A local average in the attractive lattice gas on a two-dimensional net with coordination 4 and 5

The infinite net has sites A, B and C in each cell (x,y). The bonds are A–B, A–B(1,0), A–C, A–C(0,−1), A–C(−1,−1), B–C, B–C(−1,0) and their translates, where a bare letter means cell 0. Each site holds n = 0 or 1 particles. The Boltzmann weight has a factor (5/2)^(nᵢnⱼ) for each bond and (1/10)^nᵢ for each site. Bound ⟨nᵢ⟩ on site B, averaged over the lattice's symmetries, in any periodic Gibbs state.

Bounds are rounded outwards (lower ones down, upper ones up), and the gaps between them come from the printed numbers.

Averaging over lattice symmetries keeps a state Gibbs. In a Gibbs state any finite set of free sites has Boltzmann probabilities given its boundary (the Dobrushin–Lanford–Ruelle equations), but the boundary's distribution is unknown. So any quantity's average lies between its least and greatest conditional mean, and terms that average to zero by symmetry may be added to it first. The tables give these conditional means, with one boundary state for each distinct row of means, and in each ⟨X⟩ is the wanted average.

Let site 0 = B be free, with the boundary 1 = A, 2 = A(−1,0), 3 = C, 4 = C(−1,0). Take X = n₀.
boundary | odds 0:1 | X
0000 | 10:1 | 1/11
0001 | 4:1 | 1/5
0011 | 8:5 | 5/13
0111 | 16:25 | 25/41
1111 | 32:125 | 125/157
X is least at 0000, so ⟨X⟩ ≥ 1/11. X is greatest at 1111, so ⟨X⟩ ≤ 125/157.

Let sites 0 = A and 1 = B be free, with the boundary 2 = B(1,0), 3 = C, 4 = C(0,−1), 5 = C(−1,−1), 6 = A(−1,0), 7 = C(−1,0). Take X = n₁, Y = n₀ and V = (n₃ + n₄ + n₅ + n₆ + n₇)/5. By symmetry ⟨Y⟩ = ⟨V⟩.
boundary | odds 00:01:10:11 | X | Y | V | X + (2/3)(Y − V) | X + (5/4)(Y − V)
000000 | 40:4:4:1 | 5/49 | 5/49 | 0 | 0.170 | 0.230
000001 | 80:20:8:5 | 25/113 | 13/113 | 1/5 | 0.165 | 0.115
000011 | 160:100:16:25 | 125/301 | 41/301 | 2/5 | 0.239 | 0.086
000100 | 80:8:20:5 | 13/113 | 25/113 | 1/5 | 73/565 | 0.142
000101 | 32:8:8:5 | 13/53 | 13/53 | 2/5 | 0.142 | 0.052
000111 | 64:40:16:25 | 13/29 | 41/145 | 3/5 | 0.237 | 0.052
001100 | 160:16:100:25 | 41/301 | 125/301 | 2/5 | 0.146 | 0.155
001101 | 64:16:40:25 | 41/145 | 13/29 | 3/5 | 0.182 | 0.093
001111 | 128:80:80:125 | 205/413 | 205/413 | 4/5 | 0.294 | 0.117
010000 | 32:8:8:5 | 13/53 | 13/53 | 1/5 | 0.275 | 0.302
010001 | 64:40:16:25 | 13/29 | 41/145 | 2/5 | 0.370 | 0.302
010011 | 128:200:32:125 | 65/97 | 157/485 | 3/5 | 0.486 | 0.325
010100 | 64:16:40:25 | 41/145 | 13/29 | 2/5 | 0.315 | 0.343
010101 | 128:80:80:125 | 205/413 | 205/413 | 3/5 | 0.427 | 0.367
010111 | 256:400:160:625 | 0.711 | 0.545 | 4/5 | 0.541 | 0.392
011100 | 128:32:200:125 | 157/485 | 65/97 | 3/5 | 0.370 | 0.411
011101 | 256:160:400:625 | 0.545 | 0.711 | 4/5 | 0.486 | 0.434
011111 | 512:800:800:3125 | 0.74947 | 0.74947 | 1 | 0.582 | 0.436
100000 | 80:8:20:5 | 13/113 | 25/113 | 0 | 0.263 | 0.392
100100 | 160:16:100:25 | 41/301 | 125/301 | 1/5 | 0.280 | 0.405
101100 | 320:32:500:125 | 157/977 | 625/977 | 2/5 | 0.321 | 0.460
110000 | 64:16:40:25 | 41/145 | 13/29 | 1/5 | 0.448 | 0.593
110001 | 128:80:80:125 | 205/413 | 205/413 | 2/5 | 0.561 | 0.617
110011 | 256:400:160:625 | 0.711 | 0.545 | 3/5 | 0.674 | 0.642
110100 | 128:32:200:125 | 157/485 | 65/97 | 2/5 | 0.504 | 0.661
110101 | 256:160:400:625 | 0.545 | 0.711 | 3/5 | 0.619 | 0.684
110111 | 512:800:800:3125 | 0.749475 | 0.749475 | 4/5 | 0.716 | 0.68632
111100 | 256:64:1000:625 | 0.3542 | 325/389 | 3/5 | 0.511 | 0.649
111101 | 512:320:2000:3125 | 0.5783 | 0.8603 | 4/5 | 0.619 | 0.654
111111 | 1024:1600:4000:15625 | 0.7742 | 0.8821 | 1 | 0.696 | 0.627
X + (2/3)(Y − V) is least at 000100, so ⟨X⟩ ≥ 73/565. X + (5/4)(Y − V) is greatest at 110111, so ⟨X⟩ ≤ 0.6864.

Using every such identity gives a linear program for the boundary states' probabilities. Each row below adds one set of free sites, which replaces any that it contains. Gaps are relative to |⟨nᵢ⟩|, which is 0.294 at the last row's midpoint.
region added | unknowns | ⟨nᵢ⟩ ≥ | ⟨nᵢ⟩ ≤ | gap | time
each single site | 27 | 0.193 | 0.464 | 92% | 0.02 s
A, B | 64 | 0.234 | 0.368 | 46% | 0.03 s
A, C | 88 | 0.249 | 0.351 | 35% | 0.04 s
C(−1,−1), A | 224 | 0.250 | 0.350 | 34% | 0.1 s
A, B, B(1,0) | 232 | 0.253 | 0.343 | 31% | 0.1 s
A, A(1,0), B(1,0) | 304 | 0.259 | 0.333 | 25% | 0.3 s
A, B, C, B(1,0) | 284 | 0.260 | 0.329 | 23% | 0.2 s
A, C, A(1,0), B(1,0), C(1,0) | 296 | 0.267 | 0.326 | 20% | 0.2 s
B(0,−1), C(0,−1), B(1,−1), A, A(1,0), B(1,0) | 432 | 0.270 | 0.322 | 18% | 0.9 s
B(0,−1), C(0,−1), B(1,−1), A, B, A(1,0), B(1,0) | 1,184 | 0.275 | 0.312 | 13% | 16 s

In row 8, the range is [0.154, 0.679] from one region and its own symmetries alone, [0.251, 0.367] with identities between single sites and [0.264, 0.331] with those between pairs. With the weight (5/2)^(nᵢnⱼ) changed to w^(nᵢnⱼ), row 8 gives [0.102, 0.103] at w = 4/3, [0.119, 0.121] at w = 5/3, [0.955, 0.957] at w = 4 and [0.992, 0.993] at w = 6.